Exactly solvable pieces for the spin-2 Heisenberg model on a six-coordinated trigonal net, J = (1, 1)

Spins 2 sit on an infinite six-coordinated trigonal net. Its 3D cell has six sites (A1 to A6), and A2(0,−1,0) is A2 shifted by (0,−1,0) cells. Each cell's 18 bonds form two symmetry classes:
class 1, J₁ = 1: A1–A3, A1–A5, A2–A4, A2–A6, A3–A5, A4–A6 (making triangles)
class 2, J₂ = 1: A1–A2, A1–A2(0,−1,0), A1–A4(0,−1,1), A1–A4(−1,−1,1), A2–A3(1,0,0), A2–A3(1,0,−1), A3–A6(0,−1,1), A3–A6(−1,−1,1), A4–A5(1,0,0), A4–A5(1,0,−1), A5–A6, A5–A6(0,−1,0) (making a connected net)
H = Σ J Sᵢ·Sⱼ counts each bond once, with ħ = 1. Bound the ground-state energy per site, e.

Decimal bounds are rounded outwards (lower ones down, upper ones up). Gaps and percentages come from the printed numbers.

Let cₖ be the mean of ⟨S·S⟩ over class k. The classes have 1 and 2 bonds per site, so e = c₁ + 2c₂. An operator inequality on a small piece, averaged over its symmetry copies, constrains c₁ and c₂ in any state. Minimizing e under such constraints gives a lower bound. A piece's sites are numbered as listed, and a sum of spins shares its letter with its quantum number.

Single bonds allow −6 ≤ c₁, c₂ ≤ 4, so e ≥ −18, with the optimum c = (−6, −6).

Stars.
(a) On the six-arm star {A1, A2, A3, A5, A2(0,−1,0), A4(0,−1,1), A4(−1,−1,1)}, K = S₂+…+S₇ and T = S₁+K give S₁·K = (1/2)T(T+1) − (1/2)K(K+1) − 3, with minimum −26 at (K, T) = (12, 10) (next −24 at (11, 9), then −22 at (10, 8)). Its bonds 1–3, 1–4 (class 1) and 1–2, 1–5, 1–6, 1–7 (class 2) give 2c₁ + 4c₂ ≥ −26, which the last optimum's −36 violates.
By (a), e = (1/2)(2c₁ + 4c₂) ≥ −13, now at c = (−4, −9/2).

Simplices.
(b) On the triangle {A1, A3, A5}, T = S₁+S₂+S₃ gives S₁·S₂ + S₁·S₃ + S₂·S₃ = (1/2)T(T+1) − 9, with minimum −9 at T = 0 (next −8 at 1, then −6 at 2). Its three bonds of class 1 give 3c₁ ≥ −9, which the last optimum's −12 violates.
The new optimum also rests on a piece of an earlier kind.
(c) On the four-arm star {A1, A2, A2(0,−1,0), A4(0,−1,1), A4(−1,−1,1)}, K = S₂+S₃+S₄+S₅ and T = S₁+K give S₁·K = (1/2)T(T+1) − (1/2)K(K+1) − 3, with minimum −18 at (K, T) = (8, 6) (next −16 at (7, 5), then −14 at (6, 4)). Its four bonds of class 2 give 4c₂ ≥ −18, which the last optimum's −18 just meets.
By (c) and (b), e = (1/2)(4c₂) + (1/3)(3c₁) ≥ −9 − 3 = −12, now at c = (−3, −9/2).

Complete multipartite pieces.
(d) On the square {A1, A6, A2, A5} (opposite corners first), K = S₁+S₂, L = S₃+S₄ and T = K+L give K·L = (1/2)T(T+1) − (1/2)L(L+1) − (1/2)K(K+1), with minimum −20 at (K, L, T) = (4, 4, 0) (next −19 at (4, 4, 1)). Its bonds 1–4, 2–3 (class 1) and 1–3, 2–4 (class 2) give 2c₁ + 2c₂ ≥ −20, which the last optimum's −15 satisfies.
They gain nothing, as c = (−3, −9/2) still satisfies the one inequality kept for these pieces.

Pieces with weighted inner bonds.
(e) On the 7-site piece {A1, A2, A2(0,−1,0), A4(0,−1,1), A4(−1,−1,1), A3, A5}, K = S₆+S₇, L = S₂+S₃+S₄+S₅+K and T = S₁+L give 3S₁·L + 2S₆·S₇ = (3/2)T(T+1) − (3/2)L(L+1) + K(K+1) − 21, with minimum −72 at (K, L, T) = (2, 10, 8) and (3, 11, 9) (next −70 at (1, 9, 7) and (4, 12, 10)). Its bonds 1–6, 1–7, 6–7 (class 1) and 1–2, 1–3, 1–4, 1–5 (class 2), counted with their weights, give 8c₁ + 12c₂ ≥ −72, which the last optimum's −78 violates.
By (c) and (e), e = (1/8)(4c₂) + (1/8)(8c₁ + 12c₂) ≥ −9/4 − 9 = −45/4, now at c = (−9/4, −9/2).

Trial states give upper bounds.
Point the spins in a plane, with A1 at 0°, A2 at 120°, A3 at 165°, A4 at 210°, A5 at 255°, A6 at 15°, and turn them by 90°, 300° and 315° per cell along the three axes. Then c₁ = (4/3)cos 90° + (4/3)cos 105° + (4/3)cos 165° and c₂ = (2/3)cos 120° + 2cos 135° + (4/3)cos 180°, so e ≤ −7.7947.
Put A3, A5 and A6 down and A1, A2 and A4 up, reversing with each step along the second axis. Then 4 of 6 and 10 of 12 bonds are antiparallel, so c = (−4/3, −8/3) and e ≤ −20/3 < −6.6666.
On each antiparallel bond, with i up and j down, now apply exp(−2iθ SˣᵢSʸⱼ), and write s = sin θ, u = cos θ. These gates commute, and a partner of spin S shortens a site's mean spin by u^(2S). Summing 2S over a site's partners gives m = 20 (A1, A3, A4, A6) and 16 (A2, A5). With g = uᵐ⁻¹, a gated bond's ⟨S·S⟩ is multiplied by gᵢgⱼ + s(gᵢ + gⱼ), and any other's by u^(2S) for each partner that its ends don't share:
  c₁ = (4/3)u²⁸ − (4/3)u³⁴ − (4/3)u³⁸ − (4/3)su¹⁵ − 4su¹⁹
  c₂ = −2u³⁴ + (2/3)u³⁶ − (4/3)u³⁸ − 2su¹⁵ − (14/3)su¹⁹
At s = 0.07, c ≈ (−1.55351, −2.89076) and e ≤ −7.3350.

Each row keeps the pieces above it, except in the last column. Gaps run from the exact fractions above to the −7.7947 of the coplanar state, relative to its magnitude.
pieces added | inequalities kept for these pieces (the strongest for each left side) | e ≥ | gap | e ≥ from these and single bonds
single bonds | 4 | −18.0000 | 131% | −18.0000
stars | 6 | −13.0000 | 67% | −13.0000
simplices | 1 | −12.0000 | 54% | −15.0000
complete multipartite pieces | 1 | −12.0000 | 54% | −16.0000
pieces with weighted inner bonds | 24 | −11.2500 | 44% | −12.0000
The last column also rests on:
  for simplices, e = 2c₂ + (1/3)(3c₁) ≥ −12 − 3 = −15
  for complete multipartite pieces, e = c₂ + (1/2)(2c₁ + 2c₂) ≥ −6 − 10 = −16
  for pieces with weighted inner bonds, e = (1/2)c₂ + (1/8)(8c₁ + 12c₂) ≥ −3 − 9 = −12
Of the inequalities kept in all rows together, 27 aren't printed above, as no bound in the table needs them.

So −11.2500 ≤ e ≤ −7.7947. The coplanar state, with c ≈ (−1.63299, −3.08088), leaves slack 5.6765 in (c) and 21.9655 in (e). Multiplied by 1/8 and 1/8, that is 21% and 79% of the gap of 3.4553. With e ≤ −7.7947, the inequalities above force −3.000 ≤ c₁ ≤ 1.206; −4.500 ≤ c₂ ≤ −2.397.

Varying J₂ alone needs no new inequality. The bound is then a broken line:
J₂ | optimal c | e ≥
0 to 3/4 | (−3, −4) | −3 − 8J₂
3/4 to 2 | (−9/4, −9/2) | −9/4 − 9J₂